Local energies of the spin-(½, 1) Ising dimerized J₁–J₂ chain with a field along x

Each cell n ∈ ℤ has spins aₙ and bₙ of lengths ½ and 1 (ħ = 1), and

H = Σₙ [−aᶻₙbᶻₙ − 0.5 (bᶻₙaᶻₙ₊₁ + aˣₙ + bˣₙ) − 0.25 (aᶻₙaᶻₙ₊₁ + bᶻₙbᶻₙ₊₁)].

Bound the ground-state energy per cell, e, by Barta's inequality with Jastrow functions.

Bounds are rounded outwards (lower ones down, upper ones and ⟨H⟩ up), but a fraction's decimal after ≈ is rounded to the nearest. Gaps come from the printed bounds.

No off-diagonal element in the z basis is positive. The ground state is then nonnegative, so for any ψ > 0, e is an average of the local energy Hψ/ψ per cell over configurations, and at least its minimum. For spins of length s and z component m, put ψ = φ Π √binomial(2s, s + m). A step from m to m ± 1 then contributes s ∓ m in place of a square root. A pattern lists the sites in the order a₁, b₁, a₂, … and repeats. In patterns, +, 0 and − are m = 1, 0 and −1.

For φ = 1 the local energy is −1.8125 on ↑+, −0.8125 on ↑0, −0.3125 on ↑−, −1.1875 on ↑+↑0 and −0.9375 on ↑+↓+, and a search of all patterns finds nothing lower than −1.8125.

For φ = Πₙ u^((bᶻₙ)²), lowering aᶻₙ multiplies φ by 1; lowering bᶻₙ, by u^(−2bᶻₙ + 1) (with the values before the move).

pattern | local energy | at u = 7/3
↑+ | −1.3125 − 0.5u⁻¹ | −1.5268
↑0 | −0.3125 − 0.5u | −1.4792
↑− | 0.1875 − 0.5u⁻¹ | −0.0268
↑+↑0 | −0.6875 − 0.25(u⁻¹ + u) | −1.3780

Each piece of the local energy depends on at most three consecutive spins, so a configuration is a path through overlapping words, and the lowest is a cycle. The table shows a few, including the lowest from a search of them all, the pattern ↑+, so e ≥ −171/112 ≈ −1.5268.

For φ = Πₙ u^(2 (aᶻₙbᶻₙ + bᶻₙaᶻₙ₊₁)) v^((bᶻₙ)²), lowering aᶻₙ multiplies φ by u^(−2bᶻₙ₋₁ − 2bᶻₙ); lowering bᶻₙ, by u^(−2aᶻₙ − 2aᶻₙ₊₁) v^(−2bᶻₙ + 1).

pattern | local energy | at u = 7/5, v = 3/2
↑+ | −1.0625 − 0.25u⁻⁴ − 0.5u⁻²v⁻¹ | −1.29765
↑0 | −0.3125 − 0.25(u⁻²v + u²v) | −1.2388
↑− | 0.4375 − 0.5u²v⁻¹ − 0.25u⁴ | −1.1762
↑+↑0 | −0.4375 − 0.25(u⁻²v⁻¹ + u⁻²) − 0.125(u⁻²v + u²v) | −1.1132

With words of three spins, the search finds no cycle below the pattern ↑+, so e ≥ −1.2977.

For φ = Πₙ u^(2 (aᶻₙbᶻₙ + bᶻₙaᶻₙ₊₁)) v^(2 aᶻₙaᶻₙ₊₁) w^((bᶻₙ)²) t^(bᶻₙbᶻₙ₊₁), lowering aᶻₙ multiplies φ by u^(−2bᶻₙ₋₁ − 2bᶻₙ) v^(−2aᶻₙ₋₁ − 2aᶻₙ₊₁); lowering bᶻₙ, by u^(−2aᶻₙ − 2aᶻₙ₊₁) w^(−2bᶻₙ + 1) t^(−bᶻₙ₋₁ − bᶻₙ₊₁).

pattern | local energy | at u = 7/5, v = 6/5, w = 7/5, t = 5/4
↑+ | −1.0625 − 0.25u⁻⁴v⁻² − 0.5u⁻²w⁻¹t⁻² | −1.22431
↑0 | −0.0625 − 0.25(u⁻²w + v⁻² + u²w) | −1.1007
↑− | 0.4375 − 0.5u²w⁻¹t⁻² − 0.25u⁴v⁻² | −0.6774
↑+↑0 | −0.4375 − 0.25(u⁻²v⁻² + u⁻²w⁻¹) − 0.125(u⁻²wt⁻² + u²wt²) | −1.2103
↑+↓+↑0 | −0.0625 − (1/6)u⁻² − (1/12)(u⁻²wt⁻² + u²wt² + u⁴v²) − (1/3)w⁻¹t⁻¹ | −1.1944

With words of five spins, the search finds no cycle below the pattern ↑+, so e ≥ −1.2244.

A matrix-product state of bond dimension 16 gives e ≤ −1.19892. Each row below optimizes one factor for every product of z components of its type and of even degree. Distances count places in the order above. The factors printed above were simplified, so a row of the same type can do better. A gap is the distance to −1.19892 as a fraction of |e| ≈ 1.19892.

products | factors | e ≥ | gap | some lowest patterns | ⟨H⟩ in ψ | time
one site | 1 | −1.520 | 27% | ↑+, ↑0 | −0.603 | 0.01 s
pairs, distance ≤ 1 | 3 | −1.282 | 6.9% | ↑+, ↑0, ↓+ | −0.979 | 0.01 s
pairs, distance ≤ 2 | 5 | −1.220 | 1.8% | ↑+, ↑+↑0, ↓0↓− | −1.097 | 0.02 s
pairs, distance ≤ 3 | 7 | −1.217 | 1.5% | ↑+, ↑+↑0, ↑−↓− | −1.129 | 0.04 s
pairs, distance ≤ 4 | 9 | −1.215 | 1.3% | ↑+, ↓−, ↑+↑+↑0 | −1.139 | 0.1 s
pairs, distance ≤ 5 | 11 | −1.214 | 1.3% | ↑+, ↓−, ↑+↑+↑0 | not computed | 0.6 s
degree ≤ 4, distance ≤ 2 | 9 | −1.2068 | 0.66% | ↑+, ↑0, ↓− | −1.133 | 0.06 s
degree ≤ 4, distance ≤ 3 | 19 | −1.2028 | 0.32% | ↑+, ↑0, ↓+ | −1.166 | 0.2 s

So local energies and that state give −1.2028 ≤ e ≤ −1.19892. The lower bound comes from the optimized factors of the row “degree ≤ 4, distance ≤ 3”, by a separate certificate that is not printed. For comparison, locally translation-invariant density matrices on five spins give e ≥ −1.19946 (0.2 s), a gap of 0.00054, which is 7.2 times narrower than the 0.00388 of local energies. Altogether, with those density matrices, −1.19946 ≤ e ≤ −1.19892.